Local-energy lower bounds in the ³S sector of charges −1, −1, +5 with masses 1, 1, 3

Particles 1, 2 and 3 have charges −1, −1, +5 and masses 1, 1, 3, and move in continuous space. The first two are identical, with spin ½. With ħ = 1,
H = p₁²/2 + p₂²/2 + p₃²/6 − 5/r₁ − 5/r₂ + 1/r₁₂,
where r₁ and r₂ are measured from particle 3 and p₃ = −p₁ − p₂.
The ³S sector has L = 0, even parity and antisymmetry in the positions of 1 and 2. Its continuum starts at E∞ = −9.375, the 1s energy of the pair (1, 3), whose reduced mass is 0.75. Bound the bottom E₁ of its spectrum from below without knowing any higher level, with gaps relative to the binding energy B = E∞ − E₁.

Bounds and the final range are rounded outwards (lower ends down, upper ends up). Gaps come from the printed numbers.

Barta's inequality. Exchange symmetry forces a node on r₁ = r₂. Take φ = N exp(−S) with N = (r₂² − r₁²), which needn't be normalizable. Writing ψ = φf gives ⟨H⟩ = ∫ |φ|² Σᵢ|∇ᵢf|²/(2mᵢ) + ⟨Hφ/φ⟩, so E₁ is at least the infimum of the local energy Hφ/φ = V + Σᵢ(ΔᵢS − |∇ᵢS|² + 2∇ᵢS·∇ᵢN/N)/(2mᵢ), as the kinetic energy annihilates N. The poles of the potential V cancel if S's slope in each distance is exactly that pair's reduced mass times its attraction, divided by 1 plus the order of N's zero where that pair meets, here 0.75 × 5 and −0.5 × 1/2. That gives S₀ = 3.75r₁ + 3.75r₂ − 0.25r₁₂ and, with θᵢ the angle at particle i,
Hφ/φ = −18.8125 + 0.9375 cos θ₁ + 0.9375 cos θ₂ − 4.6875 cos θ₃ + (10 + 2.5 cos θ₃)/(r₁ + r₂),
whose last term is positive and vanishes far out. The rest is least on a straight line, since a stationary triangle would need all three cosines' coefficients to share a strict sign. With particle 1, 2 or 3 in the middle it is −23.5, −23.5 or −12.25, so E₁ ≥ −23.5. Dropping the repulsion and p₃² gives −15.625, which is better. From above, 142 Hylleraas terms give E₁ ≤ −11.07273, which sets the scale B ≈ 1.698.

Cubic corrections. Take S = S₀ + P/(ℓ² + r₁² + r₂²) with ℓ = 3, where the cubic P leaves those slopes unchanged wherever two particles meet. Hφ/φ is concave in P, so the best P solves a convex problem. Its terms were dropped one at a time, always the one least missed on a sample of triangles. The table admits them in the reverse order, and gives the best bound so far:
term added | E₁ ≥ | gap/B
(r₁³ + r₂³) | −16.26 | 3.1
(r₁ + r₂)(r₁r₂ − r₁₂²) | −14.72 | 2.1
r₁₂³ | −13.54 | 1.5
r₁₂² | −12.65 | 0.93
(r₁² + r₂²) | −12.26 | 0.70
[r₁r₂(r₁ + r₂ − r₁₂) + r₁₂(r₁² + r₂²)/2] | −12.26 | 0.70
With all the terms, ℓ = 0.3 gives −14.36, ℓ = 0.6 gives −13.83, ℓ = 1 gives −13.33 and ℓ = 7 gives −12.79.

Certificates. Clearing denominators turns Hφ/φ − E into a polynomial of degree 12, and its Bernstein coefficients are checked to be nonnegative on boxes of size and shape that cover all triangles, however large. With P's coefficients rounded, which can cost a little,
P = −3.3(r₁³ + r₂³) proves E₁ ≥ −16.26;
P = −2.1(r₁³ + r₂³) − 0.33(r₁ + r₂)(r₁r₂ − r₁₂²) proves E₁ ≥ −14.73;
P = −2.9(r₁² + r₂²) + r₁₂² − 2.7(r₁³ + r₂³) − 0.46r₁₂³ − 0.75(r₁ + r₂)(r₁r₂ − r₁₂²) proves E₁ ≥ −12.31. On a few triangles, the local energy of S₀ compares as follows with that for the last P, whose three parts use the unrounded slopes:
r₁, r₂, r₁₂ | Hφ/φ for S₀ | S's three slopes | V | terms linear in S | quadratic term | Hφ/φ
1, 2, 1 | −19.3 | 2.80, 1.22, 0.116 | −6.5 | 4.6 | −7.2 | −9.1
1, 2, 2 | −15.4 | 2.89, 1.25, 0.284 | −7.0 | 3.8 | −7.5 | −10.7
2, 3, 4 | −14.3 | 2.47, 0.986, 0.474 | −3.92 | 0.25 | −5.96 | −9.63
3, 4, 5 | −16.1 | 2.23, 1.03, 0.574 | −2.72 | 0.06 | −5.60 | −8.26
4, 5, 1 | −22.1 | 2.16, 1.32, 0.0324 | −1.25 | 0.92 | −5.19 | −5.52
6, 8, 10 | −16.8 | 2.43, 1.14, 0.594 | −1.3583 | 0.0208 | −6.5651 | −7.9026

What holds the cubic bound down at ℓ = 3. The dual optimum (uncertified) is a distribution over the triangles where Hφ/φ is least, here with r₁ ≤ r₂. Each row merges nearby triangles and shows the heaviest:
weight | r₁, r₂, r₁₂
34% | 0.26, 1.20, 0.94 (flat)
28% | 0.99, 1.01, 1.84
20% | infinitely large, as ≈ 0 : 1.00 : 1.00 (flat)
18% | 3.7, 13.1, 16.2
< 1% | all others

Higher degrees. Take S = S₀ + P/(ℓ² + r₁² + r₂²)ⁿ, with P of degree 2n + 1 and ℓ from a coarse scan:
n | coefficients | ℓ | E₁ ≥ | gap/B | seconds
1 | 6 | 3 | −12.26 | 0.70 | 0.4
2 | 23 | 3 | −11.1727 | 0.059 | 2
3 | 55 | 2 | −11.0945 | 0.013 | 8
4 | 106 | 2 | −11.07616 | 0.0020 | 50
So −11.07616 ≤ E₁ ≤ −11.07273. The binding energy lies between 1.69773 and 1.70116.